A ground-state bootstrap for a spin-½ chain with XIZ, YXY and XZ terms

Each site n ∈ ℤ has a spin ½, with Pauli matrices Xₙ, Yₙ, Zₙ, and

H = Σₙ [−XₙZₙ₊₂ − 0.5 YₙXₙ₊₁Yₙ₊₂ + XₙZₙ₊₁].

Without a trial state, bound ⟨YₙXₙ₊₁Yₙ₊₂⟩ and the energy per site, e, in every translation-invariant ground state.

Bounds are rounded outwards (lower ones down, upper ones up). Widths and percentages come from the printed bounds.

A ground state is stationary and no local operator A can lower its energy, so ⟨[H, A]⟩ = 0 and ⟨A†[H, A]⟩ ≥ 0. Here

[H, Xₙ] = 2i(Xₙ₋₁Yₙ − Xₙ₋₂Yₙ + 0.5Yₙ₋₂Xₙ₋₁Zₙ + 0.5ZₙXₙ₊₁Yₙ₊₂),
[H, Yₙ] = 2i(−Xₙ₋₁Xₙ + ZₙZₙ₊₁ + Xₙ₋₂Xₙ − ZₙZₙ₊₂ − 0.5Yₙ₋₁ZₙYₙ₊₁),
[H, Zₙ] = 2i(−YₙZₙ₊₁ + YₙZₙ₊₂ − 0.5Yₙ₋₂Xₙ₋₁Xₙ + 0.5Yₙ₋₁YₙYₙ₊₁ − 0.5XₙXₙ₊₁Yₙ₊₂).

A semidefinite program over locally translation-invariant density matrices on four spins gives only ⟨YₙXₙ₊₁Yₙ₊₂⟩ ≥ −1. Each line adds one equation, or the real part of one inequality, rescaled and with its strings translated to the origin. It was picked for its gain and brevity, from up to 12 violated ones tried at that step. Its value at the previous optimum and the program's new bound follow. Any last steps that gained almost nothing are left out.
- A = 3Z₁ + iY₁Z₂: ⟨24X₁Z₂ − 12Z₁Z₂ − 24X₁Z₃ − 29Y₁X₂Y₃ + 6Z₁Y₂Y₃⟩ ≤ −12 (was 29.00), and now ⟨YₙXₙ₊₁Yₙ₊₂⟩ ≥ −0.469.
- A = X₁Y₂: ⟨2X₁ − 2X₁X₂X₃ − 2X₁Y₂Y₃ − 2X₁Z₂Z₃ + 2X₁Z₂Z₄ + 2X₁Y₃Y₄ − Y₁X₂Z₃Y₄⟩ = 0 (was 0.70), and now ⟨YₙXₙ₊₁Yₙ₊₂⟩ ≥ −0.462.
- A = Y₁X₂: ⟨2X₁X₂X₃ + 2X₁Y₂Y₃ + 2Z₁X₂Z₃ − 2X₁X₃X₄ − Y₁Z₂X₃Y₄⟩ = 0 (was −0.49), and now ⟨YₙXₙ₊₁Yₙ₊₂⟩ ≥ −0.459.

Starting afresh from ⟨YₙXₙ₊₁Yₙ₊₂⟩ ≤ 1:
- A = X₂ − iX₁Y₂: ⟨4X₁X₂ − 8X₁Z₂ + 8X₁Z₃ + 3Y₁X₂Y₃⟩ ≥ 4 (was 3.00), and now ⟨YₙXₙ₊₁Yₙ₊₂⟩ ≤ 0.995.

Starting afresh from e ≤ 1.343:
- A = Z₁ + 2iY₁Z₂: ⟨26X₁Z₂ − 8Z₁Z₂ − 26X₁Z₃ − 11Y₁X₂Y₃ + 4Z₁Y₂Y₃⟩ ≤ −8 (was 37.77), and now e ≤ 0.038.
- A = 2X₂ − 2iX₁Y₂ − iZ₁Y₂: ⟨10X₁X₂ − 13X₁Z₂ − 2Z₁Z₂ − 2X₁X₃ + 19X₁Z₃ − 2Z₁Z₃ + 7Y₁X₂Y₃ + 2Y₁Y₂X₃ − Y₁Z₂Y₃⟩ ≥ 8 (was −4.50), and now e ≤ −0.097.
- A = 2Z₁ − 2X₂ + iX₁Y₂: ⟨8X₁X₂ − 22X₁Z₂ + 16Y₁Y₂ + 8Z₁X₂ + 22X₁Z₃ + 21Y₁X₂Y₃ + 8Y₁Y₂Z₃ − 4Y₁X₂Y₄⟩ ≥ 8 (was −0.54), and now e ≤ −0.121.

The state may be averaged over complex conjugation and over the Pauli strings that commute with H, which settles many equations. With the remaining ones that fit the window (for single strings A within it), and the inequalities of all A on k adjacent spins, the bounds are as follows. Widths are those of e, relative to the estimate |e| ≈ 1.1799 from the trial state below.

spins | k | equations | ⟨YₙXₙ₊₁Yₙ₊₂⟩ | e | width / |e| | time
3 | 1 | 1 | −0.783 to 1 | −1.608 to 0.001 | 136% | 0.05 s
4 | 2 | 5 | −0.392 to 0.993 | −1.342 to −0.293 | 89% | 0.1 s
5 | 3 | 22 | −0.072 to 0.712 | −1.256 to −0.808 | 38% | 1 s
6 | 3 | 92 | −0.030 to 0.617 | −1.256 to −0.835 | 36% | 22 s

A matrix-product state of bond dimension 32 has ⟨YₙXₙ₊₁Yₙ₊₂⟩ = 0.3249 and proves e ≤ −1.1799. On five spins:

conditions | ⟨YₙXₙ₊₁Yₙ₊₂⟩
equations only | −1 to 1
equations, k = 1 | −0.489 to 1
equations, k = 2 | −0.280 to 0.945
equations, k = 3 | −0.072 to 0.712
e ≤ −1.1799 only | 0.163 to 0.713
equations, k = 3, e ≤ −1.1799 | 0.206 to 0.562

The interval from commutators, of width 0.784, is 1.4 times wider than the one from the trial energy, of width 0.550. On five spins positivity alone gives e ≥ −1.256, and commutators add nothing to these digits. Without a trial state, the best bounds are −0.030 ≤ ⟨YₙXₙ₊₁Yₙ₊₂⟩ ≤ 0.617 and −1.256 ≤ e ≤ −0.835. They come from the first table's row for six spins. The programs' certificates are not printed.